Boundary terms in a cluster bound for the t–J–V model on a two-dimensional net with hexagons, 8-rings and five sites per cell at n = 3/5

Spin-½ electrons move on an infinite two-dimensional lattice with sites A, B, C, D and E in each cell, and the operators c are projected so that no site is doubly occupied. Each cell's bonds, with the far end's cell offset in brackets, are of four types:
  α: A–C, A–E
  β: B–D, B–D(0,1)
  γ: B–E, B–C(0,1)
  δ: D–A(1,1)
Coordination numbers are 3 for A and D, 4 for B, and 2 for C and E.

  H = Σ_bonds [−t T_ij + V n_i n_j + J(S_i·S_j − (1/4) n_i n_j)],

with T_ij = Σ_σ (c†_iσ c_jσ + h.c.), n_i = n_i↑ + n_i↓ and S_i the spin at i. Here t = 1, V = 1 and J = 0.4. There are n = 3/5 electrons per site, or 3 per cell, and e is the ground-state energy per site.

Take the cluster B00 B01 D01 B11 A12 C12 E12, with sites numbered 1 to 7 in that order. Sites are named by position, so B10 is site B of cell (1,0). Which equalities between the means of equivalent operators raise its lower bound on e most, starting from equal weights?

Bounds are rounded outwards (lower ones down, upper ones up). Gaps and percentages come from the printed numbers.

Averaging a ground state over the lattice's symmetries keeps its energy and gives equivalent terms equal means. The equivalent sites are C ~ E. So if a cluster operator h has the same total coefficient, for each type of term, as one cell of H − μ Σ n_i, then 5e − 3μ = ⟨h⟩, which is at least the lowest level λ of h over all sectors of particle number and Sᶻ. Each bound has its own best μ, and a cluster's means refer to a mixture of the lowest states of h with the right density. The cluster has the bonds α 56 57, β 13 23, γ 46, δ 35. Equal weights give
  h = −(T_13 + T_23 + T_35 + T_56 + T_57) − 2 T_46 + 0.4(S_1·S_3 + S_2·S_3 + S_3·S_5 + S_5·S_6 + S_5·S_7) + 0.9(n_1 n_3 + n_2 n_3 + n_3 n_5 + n_5 n_6 + n_5 n_7) + 0.8 S_4·S_6 + 1.8 n_4 n_6 − μ[(n_3 + n_5 + n_6 + n_7) + (1/3)(n_1 + n_2 + n_4)],
and e ≥ −0.7313 at μ ≈ 2.37. The largest sector has 210 states. Some of the means that should agree are (uncertified)
  T_56 0.296, T_57 0.608;
  S_5·S_6 −0.069, S_5·S_7 −0.052;
  n_5 n_6 0.225, n_5 n_7 0.245;
  n_1 0.590, n_2 0.590, n_4 0.338;
  n_6 0.639, n_7 0.832.

Upper bounds come from trial states. Uncorrelated sites, filled at random, have energy 0.4536. A Fermi sea with one fixed spin direction on each site (a net spin of 0.30 per site) gives e ≤ −0.4004. Separate strips holding 13/14 of the bonds, in matrix-product states of bond dimension 120, give e ≤ −0.4136. A gap is the distance from a lower bound to −0.4136, relative to the energy 0.4536 + 0.4136 = 0.8672 gained over the uncorrelated sites.

If operators F and G are equivalent in the lattice, a multiple of F − G may be added to h, and the best one forces ⟨F⟩ = ⟨G⟩. We write S_ij = ½ c†_i σ c_j + h.c. (σ being the Pauli matrices). For the five types of operator whose means disagree most, among simple ones on up to three orbitals, imposing just the most violated relation gives
  T_57 − T_56, with mean 0.312: e ≥ −0.7181;
  n_2 − n_4, with mean 0.252: e ≥ −0.7211;
  n_2 T_57 − n_1 T_56, with mean 0.230: e ≥ −0.7226;
  n_1 T_57 − n_2 T_56, with mean 0.230: e ≥ −0.7226;
  n_3 T_57 − n_3 T_56, with mean 0.208: e ≥ −0.7207.
Each step below makes such trials and keeps the best, reoptimizing all coefficients. An arrow is a translation, and ~ another symmetry.
step | F | G | their sites | ⟨F⟩, ⟨G⟩ before | both after | lower bound | its rise as a share of the starting gap
1 | T_57 | T_56 | A12 E12 ~ A12 C12 | 0.608, 0.296 | 0.430 | −0.7181 | 4.2%
2 | n_7 | n_6 | E12 ~ C12 | 0.916, 0.608 | 0.694 | −0.6551 | 20%
3 | n_1 | n_4 | B00 → B11 | 0.656, 0.313 | 0.418 | −0.6392 | 5.0%
4 | n_2 T_57 | n_1 T_56 | B01 A12 E12 ~ B00 A12 C12 | 0.398, 0.200 | 0.207 | −0.6275 | 3.7%
5 | n_2 n_6 | n_1 n_7 | B01 C12 ~ B00 E12 | 0.335, 0.271 | 0.299 | −0.6261 | 0.4%
6 | S_7·S_56 | S_6·S_57 | E12 A12 C12 ~ C12 A12 E12 | −0.113, −0.167 | −0.109 | −0.6255 | 0.2%
7 | S_5·S_26 | S_5·S_17 | A12 B01 C12 ~ A12 B00 E12 | −0.042, −0.080 | −0.052 | −0.6249 | 0.2%
8 | n_1 T_26 | n_2 T_17 | B00 B01 C12 ~ B01 B00 E12 | −0.0001, −0.054 | −0.012 | −0.6243 | 0.2%
9 | S_3·S_56 | S_3·S_57 | D01 A12 C12 ~ D01 A12 E12 | −0.063, −0.113 | −0.074 | −0.6231 | 0.4%
10 | S_5·S_16 | S_5·S_27 | A12 B00 C12 ~ A12 B01 E12 | −0.044, −0.081 | −0.055 | −0.6223 | 0.3%
11 | T_16 | T_27 | B00 C12 ~ B01 E12 | 0.042, −0.033 | 0.025 | −0.6216 | 0.2%
12 | n_2 T_35 | n_1 T_35 | B01 D01 A12 ~ B00 D01 A12 | 0.247, 0.206 | 0.219 | −0.6209 | 0.2%
13 | T_26 | T_17 | B01 C12 ~ B00 E12 | 0.033, 0.009 | 0.026 | −0.6208 | 0.03%
14 | n_2 n_5 | n_1 n_5 | B01 A12 ~ B00 A12 | 0.234, 0.220 | 0.219 | −0.6206 | 0.1%
15 | n_2 T_16 | n_1 T_27 | B01 B00 C12 ~ B00 B01 E12 | 0.0004, −0.013 | −0.003 | −0.6205 | 0.03%

Steps 4, 5, 6, 7, 8, 9, 10, 11, 12, 13, 14 and 15 bring in operators that h did not contain. Rounded to three decimals, the final certificate, at μ = 2.18, adds to h
  0.367(T_57 − T_56) + 1.501(n_7 − n_6) + 0.521(n_1 − n_4) + 0.228(n_2 T_57 − n_1 T_56) + 0.049(n_2 n_6 − n_1 n_7) + 0.245(S_7·S_56 − S_6·S_57) + 0.368(S_5·S_26 − S_5·S_17) + 0.051(n_1 T_26 − n_2 T_17) + 0.358(S_3·S_56 − S_3·S_57) + 0.338(S_5·S_16 − S_5·S_27) + 0.033(T_16 − T_27) + 0.103(n_2 T_35 − n_1 T_35) + 0.075(T_26 − T_17) + 0.104(n_2 n_5 − n_1 n_5) + 0.087(n_2 T_16 − n_1 T_27).
With 0, 1, 2, … electrons the lowest levels are about 0.00, −5.34, −8.72, −9.642, −9.642, −9.642, −8.22, −5.97. The proved minimum gives e ≥ [−9.6424 + 2.18 × 3]/5 ≥ −0.6205.

Optimizing the weights of H's terms imposes 9 relations and gives −0.6298. Whole families add to that:
family | more relations | lower bound | share of that gap closed
+ S_k·S_ij | 28 | −0.6207 | 4.2%
+ n_k T_ij | 28 | −0.6232 | 3.1%
+ n_k S_i·S_j | 28 | −0.6248 | 2.3%
+ n_k n_i n_j | 8 | −0.6250 | 2.2%
+ n_i n_j | 4 | −0.6262 | 1.7%
+ S_i·S_j | 4 | −0.6280 | 0.8%
+ T_ij | 4 | −0.6286 | 0.6%
+ the families on up to two orbitals together | 12 | −0.6252 | 2.1%
+ the families on up to three orbitals together | 104 | −0.6182 | 5.4%
The single families' largest mismatches at the optimized weights are S_5·S_26 −0.043 against S_5·S_17 −0.120; n_7 T_26 0.035 against n_6 T_17 −0.060; n_7 S_1·S_2 −0.045 against n_6 S_1·S_2 −0.090; n_1 n_2 n_6 0.120 against n_1 n_2 n_7 0.060; n_1 n_6 0.296 against n_2 n_7 0.238; S_3·S_7 0.019 against S_3·S_6 −0.017; T_26 0.029 against T_17 −0.091.
The last row took 8 s from a warm start, and the 15 chosen relations reach 98% of its gain over their starting point.

The gap 0.2046 of the best bound splits among the terms of H by the difference of their uncertified means:
term | coefficient per site | mean in the bound | in the best trial state | part of the gap
T_ij on α bonds | −0.4 | 0.43341 | 0.58165 | −0.0593
S_i·S_j on α bonds | 0.16 | −0.13290 | −0.06678 | 0.0106
n_i n_j on α bonds | 0.36 | 0.35456 | 0.17317 | −0.0653
T_ij on β bonds | −0.4 | 0.65144 | 0.43429 | 0.0869
S_i·S_j on β bonds | 0.16 | −0.10117 | −0.02295 | 0.0125
n_i n_j on β bonds | 0.36 | 0.15023 | 0.16811 | 0.0064
T_ij on γ bonds | −0.4 | 0.80407 | 0.40734 | 0.1587
S_i·S_j on γ bonds | 0.16 | −0.05328 | −0.02524 | 0.0045
n_i n_j on γ bonds | 0.36 | 0.10758 | 0.17401 | 0.0239
T_ij on δ bonds | −0.2 | 0.43348 | 0.24315 | 0.0381
S_i·S_j on δ bonds | 0.08 | −0.13264 | −0.04944 | 0.0067
n_i n_j on δ bonds | 0.18 | 0.33456 | 0.22835 | −0.0191

Result: −0.6182 ≤ e ≤ −0.4136, a gap of 24%. The lower bound comes from adding the families on up to three orbitals together, by a separate certificate that is not shown. The best mean-field energy found, −0.4004, is too high by 0.0132 to 0.2178.